3-state Potts chain, with J₁, J₃ and J₄

Each site of an infinite chain has a colour s, which is a, b or c. The energy is the sum over i of w = J₁δ(sᵢ₋₁, sᵢ) + J₃δ(sᵢ₋₃, sᵢ) + J₄δ(sᵢ₋₄, sᵢ). Bound the least energy per site, E₀, over all sequences, for (J₁, J₃, J₄) = (1, 2, 2), (7, 8, 7) and (−3, 1, 3).

The colours are equivalent, so after each step they are renamed in order of first appearance in the state. A sequence is a walk v → v′ on 14 states, the last four symbols, and w(x) is the cost of appending x. For any function u, u(v′) − u(v) telescopes, so E₀ ≥ min [w + u(v′) − u(v)] over all steps. Any cycle's mean cost is an upper bound, and the best u reaches the minimum mean cycle.

For (1, 2, 2), no step is cheaper than appending b to aaaa, so E₀ ≥ 0. Howard's policy iteration chooses one step p from each state, at first the cheapest. It keeps the best cycle, reroutes the states that miss it, and solves u(v) = w − (cycle mean) + u(v′) along p. The next round takes the steps of least w + u(v′). The table gives each round's p, after rerouting, and its u.

v | w(a) | w(b) | w(c) | p₁ | u₁
aaaa | 5 | 0 | 0 | b | −2/7
aaab | 4 | 1 | 0 | c | 0
aaba | 5 | 0 | 0 | b | 4/7
aabb | 4 | 1 | 0 | b | 3/7
aabc | 4 | 0 | 1 | b | 2/7
abaa | 3 | 2 | 0 | c | 6/7
abab | 2 | 3 | 0 | c | 6/7
abac | 2 | 2 | 1 | c | 8/7
abba | 3 | 2 | 0 | c | 0
abbb | 2 | 3 | 0 | c | −2/7
abbc | 2 | 2 | 1 | c | 8/7
abca | 3 | 2 | 0 | c | 2/7
abcb | 2 | 3 | 0 | c | 4/7
abcc | 2 | 2 | 1 | c | 3/7

Round 1: repeating (aaabcbc) gives E₀ ≤ 2/7. Take u = u₁. Then no excess Δ = w + u(v′) − u(v) − 2/7 is negative:

v | u | Δ(a) | Δ(b) | Δ(c)
aaaa | −2/7 | 33/7 | 0 | 0
aaab | 0 | 30/7 | 8/7 | 0
aaba | 4/7 | 5 | 0 | 2/7
aabb | 3/7 | 23/7 | 0 | 3/7
aabc | 2/7 | 26/7 | 0 | 6/7
abaa | 6/7 | 11/7 | 6/7 | 0
abab | 6/7 | 12/7 | 19/7 | 0
abac | 8/7 | 8/7 | 6/7 | 0
abba | 0 | 22/7 | 16/7 | 0
abbb | −2/7 | 2 | 19/7 | 0
abbc | 8/7 | 6/7 | 8/7 | 0
abca | 2/7 | 20/7 | 12/7 | 0
abcb | 4/7 | 16/7 | 3 | 0
abcc | 3/7 | 17/7 | 9/7 | 0

Δ vanishes along aabc → abcb → abab → abac → abcc → abbb → aaab → aabc, which repeats (aaabcbc), so E₀ = 2J₁/7 = 2/7. No other cycle ties. Now vary J₃ alone. As E₀ is concave, certificates at the crossings and limits (not shown) prove the whole table.

a ground state | E₀ | range
(abc) | J₃ | J₃ ≤ 0
(ababcacabcbc) | J₃/4 | 0 ≤ J₃ ≤ 8/7
(aaabcbc) | 2/7 | J₃ ≥ 8/7

For (7, 8, 7), no step is cheaper than appending b to aaaa, so E₀ ≥ 0.

v | w(a) | w(b) | w(c) | p₁ | u₁ | p₂ | u₂
aaaa | 22 | 0 | 0 | b | −28/3 | b | −8
aaab | 15 | 7 | 0 | c | −7 | c | −6
aaba | 22 | 0 | 0 | b | −7/3 | b | −2
aabb | 15 | 7 | 0 | c | −7/3 | b | −3
aabc | 15 | 0 | 7 | b | −14/3 | b | −4
abaa | 14 | 8 | 0 | c | −7/3 | c | −1
abab | 7 | 15 | 0 | c | 0 | c | 0
abac | 7 | 8 | 7 | a | 7/3 | b | 2
abba | 14 | 8 | 0 | c | −7 | c | −6
abbb | 7 | 15 | 0 | c | −28/3 | c | −8
abbc | 7 | 8 | 7 | a | 0 | a | 1
abca | 14 | 8 | 0 | c | −14/3 | c | −4
abcb | 7 | 15 | 0 | c | −7/3 | c | −2
abcc | 7 | 8 | 7 | a | 14/3 | c | −3

Gaps are relative to the full range of the energy per site, from the minimum to the maximum mean cycle, 20.
Round 1: repeating (ababcbcac) gives E₀ ≤ 7/3. The worst step, abcc → abbb, gives E₀ ≥ 7 − 28/3 − 14/3 = −7, a gap of 47%.
Round 2: repeating (ababcacabcbc) gives E₀ ≤ 2. Take u = u₂. Then no excess Δ = w + u(v′) − u(v) − 2 is negative:

v | u | Δ(a) | Δ(b) | Δ(c)
aaaa | −8 | 20 | 0 | 0
aaab | −6 | 17 | 8 | 0
aaba | −2 | 21 | 0 | 2
aabb | −3 | 10 | 0 | 2
aabc | −4 | 13 | 0 | 6
abaa | −1 | 5 | 1 | 0
abab | 0 | 5 | 12 | 0
abac | 2 | 1 | 0 | 0
abba | −6 | 15 | 10 | 0
abbb | −8 | 7 | 13 | 0
abbc | 1 | 0 | 3 | 1
abca | −4 | 13 | 6 | 0
abcb | −2 | 9 | 14 | 0
abcc | −3 | 9 | 3 | 0

Δ vanishes along abac → abca → abcb → abab → abac, which repeats (ababcacabcbc), so E₀ = J₃/4 = 2. Other cycles, such as (aaabcbc), have no excess either. In all, 9 steps on 8 states lie on such cycles. The largest eigenvalue of their adjacency matrix is the root 1.1382 of x⁷ − x³ − 1, whose logarithm, 0.129, is the residual entropy per site. Now vary J₄ alone.

a ground state | E₀ | range
(ab) | J₄ | J₄ ≤ 0
(ababcbcac) | J₄/3 | 0 ≤ J₄ ≤ 6
(ababcacabcbc) | 2 | J₄ ≥ 6

For (−3, 1, 3), no step is cheaper than appending b to aaab, so E₀ ≥ −3.

v | w(a) | w(b) | w(c) | p₁ | u₁ | p₂ | u₂
aaaa | 1 | 0 | 0 | b | 0 | b | 0
aaab | 4 | −3 | 0 | b | −2 | b | −2
aaba | 1 | 0 | 0 | b | 4 | c | 0
aabb | 4 | −3 | 0 | b | −1 | b | −1
aabc | 4 | 0 | −3 | c | −2 | c | −2
abaa | 0 | 1 | 0 | a | 2 | c | 0
abab | 3 | −2 | 0 | b | 2 | c | 0
abac | 3 | 1 | −3 | c | −2 | c | −2
abba | 0 | 1 | 0 | a | 1 | c | 0
abbb | 3 | −2 | 0 | b | 0 | b | 0
abbc | 3 | 1 | −3 | c | −2 | c | −2
abca | 0 | 1 | 0 | a | 1 | a | 1
abcb | 3 | −2 | 0 | b | 2 | b | 0
abcc | 3 | 1 | −3 | c | −1 | c | −1

Gaps are relative to the full range, 5.
Round 1: repeating (aaaabbbb) gives E₀ ≤ −2. The worst step, aaba → abac, gives E₀ ≥ −2 − 4 = −6, a gap of 80%.
Round 2: repeating (aaaabbbb) gives E₀ ≤ −2. Take u = u₂. Then no excess Δ = w + u(v′) − u(v) + 2 is negative:

v | u | Δ(a) | Δ(b) | Δ(c)
aaaa | 0 | 3 | 0 | 0
aaab | −2 | 8 | 0 | 2
aaba | 0 | 3 | 2 | 0
aabb | −1 | 7 | 0 | 1
aabc | −2 | 9 | 4 | 0
abaa | 0 | 2 | 3 | 0
abab | 0 | 5 | 0 | 0
abac | −2 | 7 | 6 | 0
abba | 0 | 1 | 3 | 0
abbb | 0 | 3 | 0 | 0
abbc | −2 | 5 | 5 | 0
abca | 1 | 0 | 3 | 1
abcb | 0 | 3 | 0 | 2
abcc | −1 | 4 | 4 | 0

Δ vanishes along aaab → aabb → abbb → aaab, which repeats (aaabbbccc), so E₀ = 2J₁/3 = −2. Other cycles, such as (aaaabbbb), have no excess either. In all, 6 steps on 4 states lie on such cycles. The largest eigenvalue of their adjacency matrix is the root 1.3532 of x³ − x² + x − 2, whose logarithm, 0.302, is the residual entropy per site. Now vary J₃ alone.

a ground state | E₀ | range
(a) | J₃ | J₃ ≤ −3
(aaaabbbb) | (J₃ − 9)/4 | −3 ≤ J₃ ≤ 1
(aaabbbccc) | −2 | J₃ ≥ 1